The order of the levels of a Woods–Saxon model of the neutrons in ¹⁰⁰Sn

In the continuum in three dimensions, H = −21∇² + V(r), in MeV and fm, with V(r) = −51/(1 + e^(1.5(r − 5.9))). The spin–orbit term −0.7(ℓ·s)V′/r is added. The parameters are round model values. A level's label starts with its number of radial nodes plus one. In what order do the bound levels come, as 50 spin-½ particles fill them, and how short a proof does each step have?

Bounds are rounded outwards (lower ones down, upper ones up), and each staircase's heights away from the curve that it bounds, sometimes with an extra margin. Gaps between levels come from the printed numbers.

At a fixed energy ε, the reduced radial function obeys w″ = Qw, with Q = ℓ(ℓ + 1)/r² + (U − ε)/21 and U the whole potential. By Sturm's theorem its zeros count the sector's levels below ε, and raising Q can only remove zeros. So a staircase above Q can prove that one level is below ε, and a staircase below Q that the next is above. The table lists consecutive levels from a validated integration, leaving out the deepest, with the running number of states. It then gives the gap to the next level, between the middles of their intervals and relative to the lower one's binding energy, a separating ε, and the fewest steps found for the two staircases, with at most 60 each and round radii.

level | E between | states | gap | ε | steps
1d3/2 | −28.891 and −28.890 | 18 | 3.1% | – | none found
2s1/2 | −27.986 and −27.985 | 20 | 16% | −26 | 8 + 8
1f7/2 | −23.59 and −23.58 | 28 | 17% | −22 | 19 + 9
1f5/2 | −19.601 and −19.600 | 34 | 1.4% | – | none found
2p3/2 | −19.319 and −19.318 | 38 | 8.0% | – | none found
2p1/2 | −17.77 and −17.76 | 40 | 13% | −16.6 | 45 + 23
1g9/2 | −15.52 and −15.51 | 50 | 31% | −13 | 13 + 21
2d5/2 | −10.70 and −10.69 | 56 | 12% | – | none found
1g7/2 | −9.448 and −9.447 | 64 | 8.6% | – | none found
3s1/2 | −8.631 and −8.630 | 66 | – | – | –
In this model the 50 particles close the 1g9/2 shell, at least 4.81 below 2d5/2.

Two of these pairs of staircases are written out below. On a step of height ±k², let a be k times its length. Then y = w′/w becomes k(y + k tanh a)/(k + y tanh a) for +k², and k(y − k tan a)/(k + y tan a) for −k². w starts at zero, and the last step adds a zero if it's entered with y < −k. A wall is an infinitely high step, which starts w at zero or ends the count. Each row gives the radius where a step ends, its height (proved in interval arithmetic), a, the new y and the zeros so far. The proof itself uses unrounded a and y.

For 1f7/2 < −22, ℓ = 3 and ℓ·s = 3/2, and a staircase above Q must give at least one zero:
r | height | a | y | zeros
1.35 | wall | – | ∞ | 0
1.95 | 5.203 | 1.369 | 2.597 | 0
2.35 | 1.777 | 0.5332 | 1.665 | 0
2.65 | 0.796 | 0.2677 | 1.276 | 0
2.95 | 0.336 | 0.1739 | 0.9976 | 0
3.2 | 0.012 | 0.02739 | 0.8009 | 0
3.5 | −0.187 | 0.1297 | 0.5996 | 0
3.8 | −0.365 | 0.1812 | 0.4136 | 0
4.1 | −0.489 | 0.2098 | 0.2351 | 0
4.8 | −0.569 | 0.5280 | −0.1733 | 0
5 | −0.526 | 0.1451 | −0.2894 | 0
5.2 | −0.448 | 0.1339 | −0.4030 | 0
5.4 | −0.344 | 0.1173 | −0.5137 | 0
5.6 | −0.215 | 0.09274 | −0.6208 | 0
5.8 | −0.064 | 0.05060 | −0.7235 | 0
6.1 | 0.184 | 0.1287 | −0.8526 | 0
6.4 | 0.432 | 0.1972 | −0.9694 | 0
6.9 | 0.774 | 0.4399 | −1.113 | 0
∞ | 1.17 | – | k ≈ 1.082 | 1

For 1f5/2 > −22, ℓ = 3 and ℓ·s = −2, and a staircase below Q must give no zeros:
r | height | a | y | zeros
2.1 | 1.356 | 2.445 | 1.182 | 0
2.65 | 0.36 | 0.3300 | 0.8437 | 0
3.1 | −0.073 | 0.1216 | 0.5868 | 0
3.5 | −0.3 | 0.2191 | 0.3753 | 0
4.9 | −0.444 | 0.9329 | −0.2975 | 0
5.3 | −0.283 | 0.2128 | −0.4691 | 0
5.8 | −0.055 | 0.1173 | −0.6499 | 0
6.5 | 0.317 | 0.3941 | −0.7735 | 0
∞ | 0.79 | – | k ≈ 0.8888 | 0

For 1g9/2 < −13, ℓ = 4 and ℓ·s = 2, and a staircase above Q must give at least one zero:
r | height | a | y | zeros
1.85 | wall | – | ∞ | 0
2.55 | 4.034 | 1.406 | 2.265 | 0
3 | 1.27 | 0.5071 | 1.439 | 0
3.4 | 0.423 | 0.2602 | 1.027 | 0
3.7 | −0.057 | 0.07162 | 0.7715 | 0
4 | −0.309 | 0.1668 | 0.5496 | 0
4.3 | −0.492 | 0.2104 | 0.3424 | 0
5.2 | −0.616 | 0.7064 | −0.2385 | 0
5.5 | −0.499 | 0.2119 | −0.4210 | 0
5.8 | −0.31 | 0.1670 | −0.5901 | 0
6.2 | −0.001 | 0.01265 | −0.7730 | 0
6.7 | 0.368 | 0.3033 | −0.9513 | 0
∞ | 0.84 | – | k ≈ 0.9165 | 1

For 2d5/2 > −13, ℓ = 2 and ℓ·s = 1, and a staircase below Q must give at most one zero:
r | height | a | y | zeros
1 | 4.19 | 2.047 | 2.116 | 0
1.35 | 1.48 | 0.4258 | 1.533 | 0
1.6 | 0.53 | 0.1820 | 1.207 | 0
1.85 | −0.06 | 0.06124 | 0.9153 | 0
2.05 | −0.38 | 0.1233 | 0.7086 | 0
2.3 | −0.67 | 0.2046 | 0.4566 | 0
2.55 | −0.88 | 0.2345 | 0.2083 | 0
2.8 | −1.03 | 0.2537 | −0.05211 | 0
3.2 | −1.2 | 0.4382 | −0.5783 | 0
4.9 | −1.34 | 1.968 | 0.9958 | 1
5.2 | −1.2 | 0.3286 | 0.4750 | 1
5.4 | −1.06 | 0.2059 | 0.2371 | 1
5.6 | −0.93 | 0.1929 | 0.04654 | 1
5.8 | −0.79 | 0.1778 | −0.1121 | 1
6 | −0.62 | 0.1575 | −0.2426 | 1
6.2 | −0.45 | 0.1342 | −0.3503 | 1
6.4 | −0.27 | 0.1039 | −0.4350 | 1
6.7 | −0.11 | 0.09950 | −0.5387 | 1
7 | 0.12 | 0.1039 | −0.5993 | 1
7.6 | 0.3 | 0.3286 | −0.6518 | 1
∞ | 0.52 | – | k ≈ 0.7211 | 1